Spin conditions in density-matrix bounds: thiourea (CH₄N₂S) with N1–H2 and N2–H4 at 1.2 Å, (6e, 6o)

The model geometry is C2, with these bond lengths in Å: each C–N 1.36; C–S 1.66; N1–H1, N2–H3 1.01; N1–H2, N2–H4 1.01. Angles: N2–C–N1 115°, H1–N1–C 116°, H2–N1–C 122°. Dihedrals: N2–C–N1–H1 174°, H2–N1–C–N2 19°, S–C–N1–H1 −6°. From there N1–H2 and N2–H4 are set to 1.2 Å, the pieces moving rigidly. H is the Coulomb Hamiltonian of 6 electrons in the 6 natural orbitals of a CASSCF/6-31G solution, averaged equally over ³A and ¹A, with 17 inner orbitals (10 a, 7 b) kept full. This finite model is defined by its integrals in double precision, and its lower bounds say nothing about the continuum.

Orbitals (C2 labels; main atomic weights):
1 (a): σ(N1–H2, N2–H4); N 2p 50%, H2/H4 1s 40%
2 (b): σ(N1–H2, N2–H4); N 2p 48%, H2/H4 1s 37%
3 (b): mixed; S 3p 73%, C 2p 13%
4 (b): π*(C–N, C–S); C 2p 54%, S 3p 25%
5 (a): σ*(N1–H2, N2–H4); H2/H4 1s 57%, N 2p 30%
6 (b): σ*(N1–H2, N2–H4); H2/H4 1s 59%, N 2p 27%

The determinant Φ with occupations |221100⟩ and unpaired spins up lies at −546.3364 hartree. E is H's lowest triplet eigenvalue, in millihartree (mEh) from there, and −E will be called the correlation energy. How much does each way of imposing the spin tighten the lower bound, and can the bounds order the triplet and the singlet of this H?

Energy bounds are rounded outwards (lower ones down, upper ones up). The gaps and percentages that follow come from the printed numbers, and are rounded up where marked ≤.

⟨H⟩ is linear in the one- and two-electron density matrices (the moments), so its minimum under conditions that every state obeys is a lower bound, here certified in interval arithmetic. The minimizing moments are called the optimum. With annihilators a, occupations n = a†a and their total N, ⟨B†B⟩ ≥ 0 for any linear combination B of monomials aa (D), a†a† (Q) or a†a (G). For aaa (T1) or a†aa (T2), the three-electron terms cancel in ⟨B†B + BB†⟩ ≥ 0. T2′ is ⟨B†B + CC†⟩ ≥ 0, where C is of type a†aa and B adds single annihilators to it.

Full CI (93 ³A functions) gives a state Ψ with the leading weights |221100⟩ 0.967, |111111⟩ 0.016, |021120⟩ 0.0042, |201102⟩ 0.0041, |201120⟩ 0.0041, |021102⟩ 0.0036 and occupations 1.967, 1.966, 1.000, 1.000, 0.034, 0.033. Ψ proves E ≤ −49.006 and is numerically exact, so a lower bound's gap to that is its own slack. The lowest singlet (¹A, led by |222000⟩ 0.945, |220200⟩ 0.022) is at most −190.126, the lowest quintet (⁵B, led by |211110⟩ 0.526, |121101⟩ 0.458) is at most 472.0 and the lowest septet (⁷A, led by |111111⟩ 1.00) is at most 994.0.

With only ⟨X(N − 6)⟩ = 0, for X = 1 or a†a, every spin is admitted, so the singlet caps the bound at −190.126. ⟨X(S_z − 1)⟩ = 0 admits every S ≥ 1. ⟨S²⟩ = 2 on spin-averaged moments admits mixtures, such as 5/6 singlet and 1/6 septet (5/6×0 + 1/6×12 = 2). Those trial states give 5/6×(−190.126) + 1/6×994.0 ≈ 7.2, which is above E, so this mixture does no harm. One can also fix ⟨S²⟩ together with any S_z of the triplet. In the top component, S_z = 1, which is Ψ's and has 4 ↑ and 2 ↓ electrons, ⟨S₋S₊⟩ = 2 − 1×2 = 0, so ⟨XS₊⟩ = 0 as well.

Lower bounds on E, with gaps over the correlation energy:
imposed | moments | DQG | DQG+T1 | DQG+T1+T2′ | seconds | ⟨S²⟩ at DQG
no spin | 204 | −190.7 (289%) | −190.3 (288%) | −190.2 (288%) | 0.04/0.08/0.5 | 0.00
S², averaged | 204 | −61.05 (25%) | −49.115 (0.22%) | −49.036 (0.061%) | 0.05/0.09/0.5 | 2.00
S_z = 1 alone | 500 | −49.054 (0.098%) | −49.015 (0.018%) | −49.007 (≤ 0.0021%) | 0.2/0.3/2.2 | 2.00
S², S_z = 0 | 500 | −61.02 (25%) | −49.094 (0.18%) | −49.026 (0.041%) | 0.2/0.3/1.9 | 2.00
S², S_z = 1, S₊ | 500 | −49.052 (0.094%) | −49.015 (0.018%) | −49.007 (≤ 0.0021%) | 0.2/0.4/3.1 | 2.00

The top component closes 99.6% of the averaged DQG gap. In a true triplet, the projection theorem gives that component's n↑, n↓ = n/2 ± 1/2 ⟨s·S⟩ for an orbital with occupation n and spin s. At the DQG optima (uncertified):
orbital | n↑, n↓ in Ψ | top component | averaged n | averaged ⟨s·S⟩ | implied n↑, n↓
1 | 0.984, 0.984 | 0.984, 0.983 | 1.950 | 0.027 | 0.989, 0.962
2 | 0.983, 0.983 | 0.983, 0.983 | 1.948 | 0.028 | 0.988, 0.960
3 | 1.000, 0.000 | 1.000, 0.000 | 1.100 | 0.946 | 1.023, 0.077
4 | 0.999, 0.000 | 0.999, 0.000 | 0.900 | 0.946 | 0.923, −0.023
5 | 0.017, 0.017 | 0.017, 0.017 | 0.052 | 0.028 | 0.040, 0.012
6 | 0.017, 0.016 | 0.017, 0.016 | 0.050 | 0.026 | 0.038, 0.012
No triplet has n₃↑ = 1.023 or n₄↓ = −0.023.

Even in the top component, the DQG optimum violates T1, for example on orbitals 1 [σ(N1–H2, N2–H4)] and 5, 6 [σ*(N1–H2, N2–H4)]. For B = a₆↑a₅↑a₁↓ (braces are anticommutators), {B†, B} = n₁↓n₅↑n₆↑ + (1−n₁↓)(1−n₅↑)(1−n₆↑) = 1 − n₁↓ − n₅↑ − n₆↑ + n₁↓n₅↑ + n₁↓n₆↑ + n₅↑n₆↑ has the mean 0.00010 in Ψ, but −0.00006 in that optimum. Alone, this inequality gains next to nothing.

There too, the DQG optimum violates T2, for example on orbitals 1 [σ(N1–H2, N2–H4)] and 5, 6 [σ*(N1–H2, N2–H4)]. Take B₁ = a†₁↓a₆↑a₅↑ and B₂ = a†₅↓a₆↑a₅↑.
rounded mean of | Ψ | DQG
{B₁†, B₁} = (1−n₁↓)n₅↑n₆↑ + n₁↓(1−n₅↑)(1−n₆↑) = n₁↓ − n₁↓n₅↑ − n₁↓n₆↑ + n₅↑n₆↑ | 0.96707 | 0.96736
{B₂†, B₂} = n₅↑(1−n₅↓)n₆↑ + (1−n₅↑)n₅↓(1−n₆↑) | 0.00010 | −0.00002
{B₁†, B₂} = −[n₅↑n₆↑ − (1−n₅↑)(1−n₆↑)]a†₅↓a₁↓ = (1 − n₅↑ − n₆↑)a†₅↓a₁↓ | −0.00681 | −0.00740
The last column's −0.00002 for B₂ is already impossible, and the cross term makes it worse. For B = B₁ + 75B₂, ⟨B†B + BB†⟩ = 0.96736 − 5625×0.00002 − 150×0.00740 = −0.25514, against 0.50807 in Ψ. Alone, this 2×2 block gains next to nothing.

With averaged moments, the DQG optimum violates T1, for example on orbitals 1, 2 [σ(N1–H2, N2–H4)], 3 [mixed] and 5, 6 [σ*(N1–H2, N2–H4)]. Take B₁ = a₆↑a₃↓a₁↑ and B₂ = a₅↑a₃↓a₂↑.
rounded mean of | averaged Ψ | DQG
{B₁†, B₁} = n₁↑n₃↓n₆↑ + (1−n₁↑)(1−n₃↓)(1−n₆↑) = 1 − n₁↑ − n₃↓ − n₆↑ + n₁↑n₃↓ + n₁↑n₆↑ + n₃↓n₆↑ | 0.009 | 0.003
{B₂†, B₂} = n₂↑n₃↓n₅↑ + (1−n₂↑)(1−n₃↓)(1−n₅↑) | 0.009 | 0.003
{B₁†, B₂} = [n₃↓ + (1−n₃↓)]a†₁↑a†₆↑a₅↑a₂↑ = a†₁↑a†₆↑a₅↑a₂↑ | 0.009 | 0.012
In the last column the cross term's size exceeds the Cauchy–Schwarz limit √(0.003×0.003) = 0.003. For B = B₁ − B₂, ⟨B†B + BB†⟩ = 0.003 + 0.003 − 2×0.012 = −0.018, against 0.000 in the averaged Ψ.

The singlet is bounded with averaged moments and ⟨S²⟩ = 0. With the top component's bounds and the two trial energies, that encloses its height above the triplet.
conditions | singlet ≥ | at least | at most
DQG | −190.647 | −190.647 − (−49.006) = −141.641 | −190.126 − (−49.052) = −141.074
DQG+T1 | −190.256 | −190.256 − (−49.006) = −141.250 | −190.126 − (−49.015) = −141.111
DQG+T1+T2′ | −190.136 | −190.136 − (−49.006) = −141.130 | −190.126 − (−49.007) = −141.119
DQG proves that the singlet is the lower of the two in these orbitals, and the last rung pins the splitting to a width of 0.011, or 0.0078% of the trial energies' difference.